A dodecomino in the magnetic field B = 1.5

· ■ ■ ■ ·
· ■ ■ ■ ·
■ ■ ■ ■ ■
· ■ · · ·

These unit squares have the origin at the picture's lower left corner. Bound the lowest eigenvalue λ₁ of the continuum (−i∇ − A)², with curl A = B and hard walls.

Bounds, including that on |A|, are rounded outwards (lower ones down, upper ones up). Percentages come from the printed bounds.

The flux is 1.5×12/2π = 2.86 quanta. Take A = B(−0.6y + 1.2, 0.4x − 1).

hull corner | A/B | squared
(4, 4) | (−1.2, 0.6) | 1.8
(1, 4) | (−1.2, −0.6) | 1.8
(0, 2) | (0, −1) | 1
(0, 1) | (0.6, −1) | 1.36
(1, 0) | (1.2, −0.6) | 1.8
(2, 0) | (1.2, −0.2) | 1.48
(5, 1) | (0.6, 1) | 1.36
(5, 2) | (0, 1) | 1

So |A| ≤ 1.35B, and by the triangle inequality no √λₙ moves faster than 1.35 per unit of B. If the bound so carried for level n exceeds Ritz value n − 1, Lehmann–Goerisch restores tight lower bounds below n. Each step thus spends at least one level. At B = 0, where Lehmann–Goerisch starts the chain from Liu's bound on a higher level, 2.1167 ≤ λ₁ ≤ 2.1168. Each row carries one bound to the next field, checks it against the Ritz value below it, and encloses λ₁ there.

at the old B | new B | carried bound | Ritz | λ₁
λ₂₀ ≥ 28.01 | 0.1 | (√28.01 − 0.135)² ≥ 26.59 | λ₁₉ ≤ 26.27 | 2.118 to 2.119
λ₁₈ ≥ 25.91 | 0.14 | (√25.91 − 0.054)² ≥ 25.36 | λ₁₇ ≤ 25.13 | 2.119 to 2.120
λ₁₇ ≥ 24.97 | 0.36 | (√24.97 − 0.297)² ≥ 22.08 | λ₁₆ ≤ 21.85 | 2.135 to 2.137
λ₁₆ ≥ 21.74 | 0.39 | (√21.74 − 0.0405)² ≥ 21.36 | λ₁₅ ≤ 21.19 | 2.139 to 2.140
λ₁₅ ≥ 21.12 | 0.55 | (√21.12 − 0.216)² ≥ 19.18 | λ₁₄ ≤ 19.04 | 2.161 to 2.162
λ₁₂ ≥ 18.80 | 0.75 | (√18.80 − 0.27)² ≥ 16.53 | λ₁₁ ≤ 16.44 | 2.199 to 2.200
λ₁₁ ≥ 16.39 | 0.9 | (√16.39 − 0.2025)² ≥ 14.79 | λ₁₀ ≤ 14.66 | 2.236 to 2.237
λ₉ ≥ 14.39 | 1.05 | (√14.39 − 0.2025)² ≥ 12.89 | λ₈ ≤ 12.81 | 2.278 to 2.279
λ₈ ≥ 12.72 | 1.13 | (√12.72 − 0.108)² ≥ 11.96 | λ₇ ≤ 11.86 | 2.303 to 2.304
λ₇ ≥ 11.79 | 1.21 | (√11.79 − 0.108)² ≥ 11.05 | λ₆ ≤ 10.99 | 2.330 to 2.332
λ₆ ≥ 10.88 | 1.4 | (√10.88 − 0.2565)² ≥ 9.253 | λ₅ ≤ 9.068 | 2.401 to 2.403
λ₅ ≥ 9.009 | 1.5 | (√9.009 − 0.135)² ≥ 8.216 | λ₄ ≤ 7.240 | 2.44321 to 2.44334

After 12 steps with 1716 quintic functions (4.8 s), 2.44321 ≤ λ₁ ≤ 2.44334, a width of 0.040% of the magnetic shift, which is about 2.44334 − 2.1167 = 0.32664. Also 4.264 ≤ λ₂ ≤ 4.266 and 6.339 ≤ λ₃ ≤ 6.344. The Landau bound λ₁ ≥ B reaches 61% of λ₁, and the diamagnetic bound, which is the field-free 2.1167, reaches 87%. Uncertified, the field-free state has the position covariance C ≈ [0.320, 0.016; 0.016, 0.313], so its shift B² det C/tr C ≈ 0.355 in the best linear gauge is 1.09 times the true one.